Temple's inequality for a quadratic-plus-quartic potential in two dimensions

(a) A particle in two dimensions has H = −∇² + V with V = 4r⁴ − r²/2 (ħ²/2m = 1). E₀ is its lowest energy. Enclose E₀ from the mean and variance of H in simple states, with a proved bound on the next level.
(b) E₀ is its lowest energy with angular momentum ℓ = 2. The rest is as in (a).

Bounds are rounded outwards (lower ones down, upper ones up), and energy variances are rounded up. Gaps and percentages come from the rounded numbers as printed.

(a) The ground state has no node, so work among radial states. Here ∇²ψ = ψ″ + ψ′/r, with weight r.

Let E₁ be the next level in this sector. The harmonic potential V₀ = 9r² has levels eₙ = 3(4n + 2). Since
  V − V₀ + 17/3 = 4r⁴ − 19r²/2 + 17/3 = 4(r² − 19/16)² + 5/192 ≥ 0
min–max gives E₁ ≥ 18 − 17/3 = 37/3.

If E₁ ≥ ρ, then (H − E₀)(H − ρ) ≥ 0, so a state of mean energy η < ρ and variance σ² gives Temple's bounds η − σ²/(ρ − η) ≤ E₀ ≤ η. Take ρ = 37/3.

For ψ = φ = e^(−5r²/4), (H − 5)ψ = (4r⁴ − 27r²/4)φ. Averaging over the normalized φ², ⟨rⁿ⁺²⟩/⟨rⁿ⟩ = (n + 2)/5, so ⟨r²⟩ = 2/5, ⟨r⁴⟩ = 8/25, ⟨r⁶⟩ = 48/125 and ⟨r⁸⟩ = 384/625. Then
  (ψ, (H − 5)ψ) = ⟨4r⁴ − 27r²/4⟩ = 32/25 − 27/10 = −71/50
  ‖(H − 5)ψ‖² = ⟨16r⁸ − 54r⁶ + 729r⁴/16⟩ = 6144/625 − 2592/125 + 729/50 = 4593/1250
so η = 5 − 71/50 = 179/50 and σ² = 4593/1250 − (71/50)² = 829/500. Thus E₀ ≥ 179/50 − (829/500)/(37/3 − 179/50) > 3.3905.

For ψ = (1 + 7r²/8)φ with φ = e^(−7r²/4), (H − 4)ψ = (7r⁶/2 − 229r⁴/32 + 17r²/8 − 1/2)φ. Averaging over the normalized φ², ⟨rⁿ⁺²⟩/⟨rⁿ⟩ = (n + 2)/7, so ⟨r²⟩ = 2/7, ⟨r⁴⟩ = 8/49, ⟨r⁶⟩ = 48/343, ⟨r⁸⟩ = 384/2401, ⟨r¹⁰⟩ = 3840/16807 and ⟨r¹²⟩ = 46080/117649. Then
  ‖ψ‖² = ⟨49r⁴/64 + 7r²/4 + 1⟩ = 1/8 + 1/2 + 1 = 13/8
  (ψ, (H − 4)ψ) = ⟨49r⁸/16 − 707r⁶/256 − 339r⁴/64 + 27r²/16 − 1/2⟩ = 24/49 − 303/784 − 339/392 + 27/56 − 1/2 = −611/784
  ‖(H − 4)ψ‖² = ⟨49r¹²/4 − 1603r¹⁰/32 + 67673r⁸/1024 − 4341r⁶/128 + 747r⁴/64 − 17r²/8 + 1/4⟩ = 11520/2401 − 27480/2401 + 203019/19208 − 13023/2744 + 747/392 − 17/28 + 1/4 = 13921/19208
so η = 4 + (−611/784)/(13/8) = 345/98 and σ² = (13921/19208)/(13/8) − (47/98)² < 0.216. Thus E₀ ≥ 345/98 − 0.216/(37/3 − 345/98) > 3.4958.

So 3.4958 ≤ E₀ ≤ 3.5205, a gap of 0.70% of the zero-point energy (3.53). Numerically (uncertified) E₀ ≈ 3.51382. On the same scale the lower bounds 3.3905 and 3.4958 miss it by 3.5% and 0.51%, and the upper bounds 3.5800 and 3.5205 by 1.9% and 0.19%. By Eckart's inequality the last state has a squared overlap of at least (ρ − η)/(ρ − E₀) ≥ (2591/294)/(37/3 − 3.4958) ≥ 0.9972 with the true one.

(b) Writing ψ = r²e^(2iθ)f(r) makes f a radial function in 6 dimensions, with ∇²f = f″ + 5f′/r and weight r⁵.

The harmonic potential V₀ = 9r² has levels eₙ = 3(4n + 6). Since
  V − V₀ + 17/3 = 4r⁴ − 19r²/2 + 17/3 = 4(r² − 19/16)² + 5/192 ≥ 0
min–max gives E₁ ≥ 30 − 17/3 = 73/3.

Take ρ = 73/3.

For f = φ = e^(−5r²/3), (H − 20)f = (4r⁴ − 209r²/18)φ. Averaging over the normalized φ², ⟨rⁿ⁺²⟩/⟨rⁿ⟩ = 3(n + 6)/20, so ⟨r²⟩ = 9/10, ⟨r⁴⟩ = 27/25, ⟨r⁶⟩ = 81/50 and ⟨r⁸⟩ = 729/250. Then
  (f, (H − 20)f) = ⟨4r⁴ − 209r²/18⟩ = 108/25 − 209/20 = −613/100
  ‖(H − 20)f‖² = ⟨16r⁸ − 836r⁶/9 + 43681r⁴/324⟩ = 5832/125 − 3762/25 + 43681/300 = 62669/1500
so η = 20 − 613/100 = 1387/100 and σ² = 62669/1500 − (613/100)² < 4.21. Thus E₀ ≥ 1387/100 − 4.21/(73/3 − 1387/100) > 13.467.

For f = (1 + r²)φ with φ = e^(−2r²), (H − 14)f = (4r⁶ − 25r⁴/2 + 19r²/2 − 2)φ. Averaging over the normalized φ², ⟨rⁿ⁺²⟩/⟨rⁿ⟩ = (n + 6)/8, so ⟨r²⟩ = 3/4, ⟨r⁴⟩ = 3/4, ⟨r⁶⟩ = 15/16, ⟨r⁸⟩ = 45/32, ⟨r¹⁰⟩ = 315/128 and ⟨r¹²⟩ = 315/64. Then
  ‖f‖² = ⟨r⁴ + 2r² + 1⟩ = 3/4 + 3/2 + 1 = 13/4
  (f, (H − 14)f) = ⟨4r⁸ − 17r⁶/2 − 3r⁴ + 15r²/2 − 2⟩ = 45/8 − 255/32 − 9/4 + 45/8 − 2 = −31/32
  ‖(H − 14)f‖² = ⟨16r¹² − 100r¹⁰ + 929r⁸/4 − 507r⁶/2 + 561r⁴/4 − 38r² + 4⟩ = 315/4 − 7875/32 + 41805/128 − 7605/32 + 1683/16 − 57/2 + 4 = 293/128
so η = 14 + (−31/32)/(13/4) = 1425/104 and σ² = (293/128)/(13/4) − (31/104)² < 0.616. Thus E₀ ≥ 1425/104 − 0.616/(73/3 − 1425/104) > 13.643.

So 13.643 ≤ E₀ ≤ 13.702, a gap of 0.43% of the height above the bottom of the well (13.7). Numerically (uncertified) E₀ ≈ 13.6872. On the same scale the lower bounds 13.467 and 13.643 miss it by 1.6% and 0.32%, and the upper bounds 13.870 and 13.702 by 1.3% and 0.11%. By Eckart's inequality the last state has a squared overlap of at least (ρ − η)/(ρ − E₀) ≥ (3317/312)/(73/3 − 13.643) ≥ 0.9944 with the true one.